A one-dimensional mixture of three Bose gases and one Fermi gas with contact repulsion

Spinless particles fill an infinite line, with ħ = 1, total density 1 and pair potentials λc δ(x − x′). We bound the ground-state energy per particle, E, at λ = 0.05, 0.1, 0.5 and 10.

Species | Density | Mass | c with A | c with B | c with C | c with D
A (boson) | 0.2 | 1 | 5 | 5 | 2 | 1
B (boson) | 0.5 | 5 | 5 | 4 | 3 | 2
C (boson) | 0.1 | 1 | 2 | 3 | 8 | 1
D (fermion) | 0.2 | 1 | 1 | 2 | 1 | –

Bounds on E and e(γ) are rounded outwards (lower ones down, upper ones up). Gaps come from the printed numbers.

A Lieb–Liniger gas of density n, inverse mass μ and coupling g has the energy density μn³e(γ)/2, with γ = g/(μn). Here e rises from γ at weak coupling to π²/3, and is enclosed from its integral equation, at the unrounded γ. The lowest state of any symmetry is bosonic, so this is a lower bound for any set of species that share μ and g. Split H into such pieces, where the μ's of those that hold a species add to at most its 1/mass, and the g's of those that hold a pair to at most its λc. The pieces' energies add to a lower bound. Like fermions never meet, so their coupling counts as ∞.

λ | Piece | n | μ | g | γ | e(γ) ≥ | Energy
0.05 | ABC | 0.8 | 0.11 | 0.1 | 1.14 | 0.7041 | 0.01983
0.05 | ABD | 0.9 | 0.051 | 0.05 | 1.09 | 0.6821 | 0.01268
0.05 | BCD | 0.8 | 0.039 | 0.05 | 1.60 | 0.9033 | 0.00902
0.05 | A | 0.2 | 0.839 | 0.1 | 0.596 | 0.4234 | 0.00142
0.05 | C | 0.1 | 0.851 | 0.25 | 2.94 | 1.335 | 0.00057
0.05 | D | 0.2 | 0.91 | ∞ | ∞ | 3.289 | 0.01197
So E ≥ 0.0554. Unused coupling: AB 0.1.
0.1 | ABC | 0.8 | 0.1 | 0.2 | 2.50 | 1.211 | 0.0310
0.1 | ABD | 0.9 | 0.055 | 0.1 | 2.02 | 1.057 | 0.0212
0.1 | BCD | 0.8 | 0.0447 | 0.1 | 2.80 | 1.297 | 0.0148
0.1 | A | 0.2 | 0.845 | 0.2 | 1.18 | 0.7258 | 0.0025
0.1 | C | 0.1 | 0.8553 | 0.5 | 5.85 | 1.897 | 0.0008
0.1 | D | 0.2 | 0.9003 | ∞ | ∞ | 3.289 | 0.0118
So E ≥ 0.082. Unused coupling: AB 0.2.
0.5 | ABCD | 1 | 0.1 | 0.5 | 5.00 | 1.768 | 0.0884
0.5 | ABC | 0.8 | 0.056 | 0.5 | 11.2 | 2.386 | 0.0342
0.5 | AB | 0.7 | 0.023 | 0.5 | 31.1 | 2.905 | 0.0115
0.5 | BD | 0.7 | 0.0206 | 0.5 | 34.7 | 2.942 | 0.0104
0.5 | A | 0.2 | 0.821 | 1 | 6.09 | 1.930 | 0.0063
0.5 | C | 0.1 | 0.844 | 3 | 35.5 | 2.949 | 0.0012
0.5 | D | 0.2 | 0.8794 | ∞ | ∞ | 3.289 | 0.0116
So E ≥ 0.163. Unused coupling: AB 1, BC 0.5.
10 | ABCD | 1 | 0.2 | 5.5 | 27.5 | 2.861 | 0.2861
10 | ACD | 0.5 | 0.8 | 4.5 | 11.3 | 2.391 | 0.1196
So E ≥ 0.405. Unused coupling: AA 40, AB 44.5, AC 10, BB 34.5, BC 24.5, BD 14.5, CC 70.

From above, a group of species shares one Lieb–Liniger wavefunction, with μ averaged over its particles and g over its pairs. Groups that overlap are independent, and add the mean field λc n n′ for each two of their species. Separate domains divide the line; n is then the density inside one, and its energy is weighted by its share.

λ | Group | Domain (share) | n | μ | g | γ | e(γ) ≤ | Energy
0.05 | AB | 1 (1) | 0.7 | 3/7 | 11/49 | 0.748 | 0.5094 | 0.03744
0.05 | C | 1 (1) | 0.1 | 1 | 0.4 | 4.00 | 1.585 | 0.00079
0.05 | D | 1 (1) | 0.2 | 1 | ∞ | ∞ | 3.290 | 0.01316
Mean field adds 0.02250, so E ≤ 0.0739.
0.1 | AB | 1 (1) | 0.7 | 3/7 | 22/49 | 1.50 | 0.8610 | 0.0633
0.1 | C | 1 (1) | 0.1 | 1 | 0.8 | 8.00 | 2.147 | 0.0011
0.1 | D | 1 (1) | 0.2 | 1 | ∞ | ∞ | 3.290 | 0.0132
Mean field adds 0.0450, so E ≤ 0.123.
0.5 | A | 1 (0.53) | 20/53 | 1 | 2.5 | 6.63 | 1.999 | 0.0285
0.5 | C | 1 (0.53) | 10/53 | 1 | 4 | 21.2 | 2.752 | 0.0049
0.5 | D | 1 (0.53) | 20/53 | 1 | ∞ | ∞ | 3.290 | 0.0468
0.5 | B | 2 (0.47) | 50/47 | 0.2 | 2 | 9.40 | 2.267 | 0.1283
Mean field adds 0.0943, so E ≤ 0.303.
10 | AC | 1 (0.37) | 30/37 | 1 | 40 | 49.3 | 3.040 | 0.2998
10 | B | 2 (0.37) | 50/37 | 0.2 | 40 | 148 | 3.203 | 0.2925
10 | D | 3 (0.26) | 10/13 | 1 | ∞ | ∞ | 3.290 | 0.1947
So E ≤ 0.787.

Method | λ = 0.05 | λ = 0.1 | λ = 0.5 | λ = 10
E ≥, pieces of one species (0.04 s per λ) | 0.0301 | 0.038 | 0.058 | 0.068
E ≥, pieces of up to two species (0.1 s) | 0.0456 | 0.066 | 0.128 | 0.195
E ≥, pieces of up to three species (0.2 s) | 0.0554 | 0.082 | 0.158 | 0.332
E ≥, pieces of up to four species (0.2 s) | 0.0554 | 0.082 | 0.163 | 0.405
E ≤, all independent | 0.0777 | 0.134 | 0.534 | 9.569
E ≤, one group | 0.9870 | 0.987 | 0.987 | 0.987
E ≤, all apart | 0.1656 | 0.243 | 0.509 | 0.795
E ≤, best grouping | 0.0739 | 0.123 | 0.303 | 0.787
best gap/upper bound | 25% | 33% | 46% | 49%